Two-electron density-matrix bounds for PO at 1.8 Å, (11e, 8o)

The bond is stretched from 1.49 to 1.8 Å. H is the Coulomb Hamiltonian of 11 electrons in the 8 natural orbitals of a ²B₂ CASSCF/def2-SVP solution, with 6 inner orbitals (4 a₁, 1 b₁, 1 b₂) kept full. This finite model is defined by its integrals in double precision, and its lower bounds say nothing about the continuum.

Orbitals (C2v labels; main atomic weights):
1 (a₁): O 2sσ
2 (a₁): σ on P; P 3s 81%
3 (b₂): π; O 2p 79%, P 3p 21%
4 (a₁): σ; O 2p 67%, P 3p 31%
5 (b₁): π; O 2p 67%, P 3p 33%
6 (b₂): π*; P 3p 79%, O 2p 21%
7 (b₁): π*; P 3p 65%, O 2p 33%
8 (a₁): σ*; P 3p 56%, O 2p 26%

The determinant Φ with occupations |22222100⟩ and unpaired spins up lies at −415.2830 hartree. E is H's lowest doublet eigenvalue, in millihartree (mEh) from there, and −E will be called the correlation energy. How closely does each positivity condition bound E, and what does it forbid?

Energy bounds are rounded outwards (lower ones down, upper ones up). The gaps and percentages that follow come from the printed numbers, and are rounded down where marked ≥.

⟨H⟩ is linear in the one- and two-electron density matrices (the moments), so its minimum under conditions that every state obeys is a lower bound, here certified in interval arithmetic. The minimizing moments are called the optimum. With annihilators a, occupations n = a†a and their total N, ⟨B†B⟩ ≥ 0 for any linear combination B of monomials aa (D), a†a† (Q) or a†a (G). For aaa (T1) or a†aa (T2), the three-electron terms cancel in ⟨B†B + BB†⟩ ≥ 0. With S_z = S = 1/2, the sum rules are ⟨X(N↑ − 6)⟩ = ⟨X(N↓ − 5)⟩ = ⟨XS₊⟩ = 0 for X = 1 or a†a. They fix 15 ↑↑, 30 ↑↓ and 10 ↓↓ electron pairs, and 1, 6 and 3 hole pairs. The 876 distinct moments fill blocks of these sizes.
operators | A₁ | A₂ | B₁ | B₂
D, Q, ΔS_z = 0 | 24 | 8 | 16 | 16
D, Q, ΔS_z = ±1 | 8 | 4 | 8 | 8
G, ΔS_z = 0 | 48 | 16 | 32 | 32
G, ΔS_z = ±1 | 24 | 8 | 16 | 16
T1, ΔS_z = ±1/2 | 64 | 48 | 56 | 56
T1, ΔS_z = ±3/2 | 12 | 16 | 14 | 14
T2, ΔS_z = ±1/2 | 224 | 144 | 184 | 184
T2, ΔS_z = ±3/2 | 64 | 48 | 56 | 56

H couples Φ by V = 175 mEh to a function with occupations |22220120⟩ that lies Δ = 447 above it, so those two alone reach about Δ/2 − √(V² + Δ²/4) = −60. Full CI (252 ²B₂ functions) gives a state Ψ with the leading weights |22222100⟩ 0.863, |22220120⟩ 0.049, |22121210⟩ 0.026, |22211111⟩ 0.020, |22202102⟩ 0.0098, |22112201⟩ 0.0095 and occupations 1.998, 1.992, 1.954, 1.938, 1.831, 1.045, 0.176, 0.067. Ψ proves E ≤ −151.133 and is numerically exact, so a lower bound's gap to that is its own slack. Among cheaper upper bounds, CISD (57 functions) gives −133.3, CISDT (152 functions) gives −141.0 and CISDTQ (234 functions) gives −149.50, with excitations counted by orbital occupations.

In the ladder, Pauli caps each spin orbital at one electron. An eigenvalue is the least value of a condition's mean square over B with coefficients of norm 1, and the last column has those below −10⁻⁵ of the next two conditions, at each optimum.
conditions | E ≥ | gap | gap over −E | seconds | eigenvalues
D | −11010 | 10858.867 | 7185% | 0.6 | Q −4.3, G −24
D+Pauli | −8099 | 7947.867 | 5259% | 0.6 | Q −1.0, G −8.2
DQ | −782 | 630.867 | 417% | 0.7 | G −1.2, T1 −0.41
DG | −223.3 | 72.167 | 48% | 1.1 | Q −0.19, T1 −0.15
DQG | −162.73 | 11.597 | 7.7% | 1.3 | T1 −0.0070, T2 −0.014
DQG+T1 | −160.79 | 9.657 | 6.4% | 2.3 | T2 −0.0098
DQG+T2 | −152.485 | 1.352 | 0.89% | 14 | –
DQG+T1+T2 | −152.485 | 1.352 | 0.89% | 14 | –

D alone lets orbital 1 [O 2sσ] hold 5.26 electrons, and Pauli closes 27% of the D gap.

The D+Pauli optimum violates Q, for example on orbital 2 [σ on P]. For B = a†₂↑a†₂↓, B†B = (1−n₂↑)(1−n₂↓) = 1 − n₂↑ − n₂↓ + n₂↑n₂↓ has the mean 0.003 in Ψ, but −0.765 in that optimum. In all, Q closes 92% of the D+Pauli gap. Imposing this inequality alone gives E ≥ −8039, or 0.8% of the gain from Q.

The DQ optimum violates G, for example on orbitals 4 [σ], 5 [π], 7 [π*] and 8 [σ*]. Take B₁ = a†₇↓a₅↓, B₂ = a†₄↓a₈↓ and B₃ = a†₄↑a₈↑.
rounded mean of | Ψ | DQ
B₁†B₁ = n₅↓(1−n₇↓) = n₅↓ − n₅↓n₇↓ | 0.914 | 0.726
B₂†B₂ = (1−n₄↓)n₈↓ = n₈↓ − n₄↓n₈↓ | 0.028 | 0.240
B₃†B₃ = (1−n₄↑)n₈↑ = n₈↑ − n₄↑n₈↑ | 0.031 | 0.239
B₁†B₂ = a†₅↓a₇↓a†₄↓a₈↓ = −a†₄↓a†₅↓a₈↓a₇↓ | 0.058 | 0.403
B₁†B₃ = a†₅↓a₇↓a†₄↑a₈↑ = −a†₄↑a†₅↓a₈↑a₇↓ | 0.085 | 0.400
B₂†B₃ = a†₈↓a₄↓a†₄↑a₈↑ = −a†₄↑a†₈↓a₈↑a₄↓ | 0.014 | 0.000
For B = B₁ − B₂ − B₃, the last column gives ⟨B†B⟩ = 0.726 + 0.240 + 0.239 − 2×0.403 − 2×0.400 + 2×0.000 = −0.401, against 0.715 in Ψ. In all, G closes 98% of the DQ gap. Imposing this 3×3 block alone gives E ≥ −777, or 0.8% of the gain from G. All of G on these 4 orbitals gives E ≥ −682, or 16% of that gain.

The DG optimum violates Q, for example on orbitals 5 [π] and 7 [π*]. For B = a†₅↓a†₇↑, B†B = (1−n₅↓)(1−n₇↑) = 1 − n₅↓ − n₇↑ + n₅↓n₇↑ has the mean 0.018 in Ψ, but −0.060 in that optimum. In all, Q closes 84% of the DG gap. Imposing this inequality alone gives E ≥ −221.9, or 2.3% of the gain from Q. All of Q on these 2 orbitals gives E ≥ −217.4, or 9.7% of that gain.

The DQG optimum violates T1, for example on orbitals 2 [σ on P], 5 [π] and 7 [π*]. Take B₁ = a₅↓a₂↓a₂↑ and B₂ = a₇↓a₇↑a₅↓ (braces are anticommutators).
rounded mean of | Ψ | DQG
{B₁†, B₁} = n₂↑n₂↓n₅↓ + (1−n₂↑)(1−n₂↓)(1−n₅↓) = 1 − n₂↑ − n₂↓ − n₅↓ + n₂↑n₂↓ + n₂↑n₅↓ + n₂↓n₅↓ | 0.914 | 0.912
{B₂†, B₂} = n₅↓n₇↑n₇↓ + (1−n₅↓)(1−n₇↑)(1−n₇↓) | 0.004 | 0.000
{B₁†, B₂} = [n₅↓ + (1−n₅↓)]a†₂↑a†₂↓a₇↓a₇↑ = a†₂↑a†₂↓a₇↓a₇↑ | −0.045 | −0.059
In the last column B₂ has a mean square of about zero, which by Cauchy–Schwarz leaves no room for such a cross term. For B = B₁ + 10B₂, ⟨B†B + BB†⟩ = 0.912 + 100×0.000 − 20×0.059 = −0.268, against 0.414 in Ψ. In all, T1 closes 17% of the DQG gap. Imposing this 2×2 block alone gives E ≥ −162.65, or 4.1% of the gain from T1. All of T1 on these 3 orbitals gives E ≥ −162.64, or 4.6% of that gain.

The DQG optimum violates T2, for example on orbitals 4 [σ], 7 [π*] and 8 [σ*]. For B = a†₇↓a₈↑a₄↑, {B†, B} = n₄↑(1−n₇↓)n₈↑ + (1−n₄↑)n₇↓(1−n₈↑) = n₇↓ − n₄↑n₇↓ + n₄↑n₈↑ − n₇↓n₈↑ has the mean 0.003 in Ψ, but −0.003 in that optimum. In all, T2 closes 88% of the DQG gap. Imposing this inequality alone gives E ≥ −162.71, or 0.2% of the gain from T2. All of T2 on these 3 orbitals gives E ≥ −162.60, or 1.3% of that gain.

The DQG+T1 optimum violates T2, for example on orbitals 2 [σ on P] and 4 [σ]. For B = a†₂↓a₄↓a₂↑, {B†, B} = n₂↑(1−n₂↓)n₄↓ + (1−n₂↑)n₂↓(1−n₄↓) = n₂↓ − n₂↑n₂↓ + n₂↑n₄↓ − n₂↓n₄↓ has the mean 0.0010 in Ψ, but −0.0006 in that optimum. In all, T2 closes 86% of the DQG+T1 gap. Imposing this inequality alone gains next to nothing. All of T2 on these 2 orbitals gains next to nothing.

The optima's moments, here and above, are uncertified. In this selection, n with no arrow counts both spins, and S is an orbital's spin.
rounded mean of | Ψ | DQG+T1+T2 | DQG+T1 | DQG | DQ
n₁ | 1.998 | 1.998 | 1.997 | 1.997 | 1.995
n₂ | 1.992 | 1.991 | 1.988 | 1.985 | 1.926
n₃ | 1.954 | 1.953 | 1.943 | 1.942 | 1.685
n₄ | 1.938 | 1.934 | 1.929 | 1.929 | 1.518
n₅ | 1.831 | 1.831 | 1.820 | 1.818 | 1.483
n₆ | 1.045 | 1.045 | 1.047 | 1.047 | 1.222
n₇ | 0.176 | 0.177 | 0.200 | 0.206 | 0.617
n₈ | 0.067 | 0.070 | 0.076 | 0.076 | 0.555
a†₇↑a†₇↓a₅↓a₅↑ | −0.213 | −0.213 | −0.225 | −0.228 | −0.385
a†₈↑a†₈↓a₄↓a₄↑ | −0.110 | −0.114 | −0.120 | −0.124 | −0.382
a†₇↑a†₇↓a₂↓a₂↑ | −0.045 | −0.046 | −0.054 | −0.059 | −0.036
S₅·S₇ | −0.029 | −0.029 | −0.030 | −0.028 | −0.013
S₄·S₈ | −0.021 | −0.020 | −0.025 | −0.024 | 0.000

So −152.485 ≤ E ≤ −151.133. CISD provably holds at least 133.3/162.73 ≥ 81.9% of the correlation energy by DQG, and 133.3/152.485 ≥ 87.4% by DQG+T1+T2.